A Landau-level droplet of ten spin-polarized fermions at L = 61 with V₁, V₃ and V₅ repulsion: bounds from smaller clusters

Ten spin-polarized fermions in the plane are restricted to one Landau level, with orbitals of angular momentum 0, 1, 2, … and total angular momentum L = 61, which leaves 212 states. A pair of relative angular momentum m (odd) has the energy V_m = 1 at m = 1, 0.5 at m = 3, 0.25 at m = 5 and 0 beyond. Bound the least interaction energy E.

Bounds are rounded outwards (lower ones down, upper ones up), the certificate's constant down, and the first term of each S(x) up. Gaps come from the printed numbers.

The energy is Σ V_m n_m, where n_m ≥ 0 is the mean number of pairs with that m, so conditions on the n_m bound it from below. The m of the 45 pairs sum to 10/2 times the part of L that isn't in the centre of mass, so Σ m n_m ≤ 10·61/2 = 305, a mean m ≤ 61/9. The optimum, on the convex hull of V_m, is n₃ = 2.5 and n₇ = 42.5, with V₃ = 0.5 and V₇ = 0, so E ≥ 2.5·0.5 + 42.5·0 → 1.25.

The guiding-centre structure factor at wave number √x is a mean square. Averaged over directions, that says S(x) = 5 exp(x/2) + Σ n_m L_m(x) ≥ 0, with Laguerre's L_m. With the first term rounded up, that optimum has S(0.5) ≈ 6.43 + 2.5·(−0.146) + 42.5·(−0.518) ≈ −16.0. Imposing it at 19 points up to x = 5 gives 12.86, at n₁ ≈ 7.80, n₃ ≈ 10.12, n₇ ≈ 17.41 and n₁₅ ≈ 9.66 (rounded afterwards). The rounded certificate is V_m ≥ 0.7243 − 0.0485 m + 0.71 L_m(0.5) + 0.0104 L_m(4) for m = 1, 3, …, 61, so E ≥ 45·0.7243 − 0.0485·305 − 0.71·6.43 − 0.0104·36.95 ≥ 12.85. The unrounded certificate, which isn't printed, proves the stronger 12.86.

Clusters give another bound. Let e_k(M) be the least energy of k particles with angular momentum M. Any k of the ten have the same energy per pair as the whole, and a mean internal M ≤ 61(k − 1)/9, so the lower convex hull of e_k over all M ≤ 61 bounds that energy. Only M near the mean are listed, but the hull also takes in the others, bounded by diagonalization or by the hull for k − 1.
k = 3, mean M ≤ 122/9: for M = 9 to 18, e₃ ≥ 0.9606, 0.9606, 0.812, 0.4657, 0.4657, 0.4657, 0.1751, 0.1751, 0.1751, 0.0368. The hull rests on M = 12 and 15, so E ≥ (45/3)·[(13/27)·0.4657 + (14/27)·0.1751] ≥ 4.72.
k = 4, mean M ≤ 61/3: for M = 16 to 25, e₄ ≥ 1.9613, 1.6733, 1.3793, 1.3793, 1.2981, 1.1663, 0.8864, 0.8864, 0.8183, 0.8183. The hull rests on M = 18 and 22, so E ≥ (45/6)·[(5/12)·1.3793 + (7/12)·0.8864] ≥ 8.18.
k = 5, mean M ≤ 244/9: for M = 23 to 32, e₅ ≥ 3.0497, 2.8697, 2.5892, 2.5892, 2.4544, 2.2826, 2.1732, 1.9349, 1.9266, 1.8812. The hull rests on M = 25 and 30, so E ≥ (45/10)·[(26/45)·2.5892 + (19/45)·1.9349] ≥ 10.40.

From above, the best single configuration, in the orbitals 0, 1, 4, 5, 6, 7, 8, 9, 10, 11, has n₁, n₃, …, n₁₅ ≈ 9.07, 8.43, 6.86, 5.12, 3.91, 3.27, 3.16, 2.42 and, from all its unrounded n_m, E ≤ 15.01. Diagonalization gives 8.79, 7.91, 7.16, 5.79, 4.32, 3.34, 2.68, 2.08 and E ≤ 14.54.
bound | largest matrix | E ≥ | gap/14.54 | time
pairs | 1 | 1.25 | 91% | –
pairs and S(x) | 1 | 12.86 | 12% | 0.1 s
k = 3 | 27 | 4.72 | 68% | 10 ms
k = 4 | 150 | 8.18 | 44% | 40 ms
k = 5 | 1014 | 10.40 | 28% | 0.9 s

For L = 58 to 63, the best of these methods, rerun at each L, put E in [13.59, 15.46], [13.34, 15.10], [13.10, 14.80], [12.86, 14.54], [12.62, 14.33], [12.37, 13.97].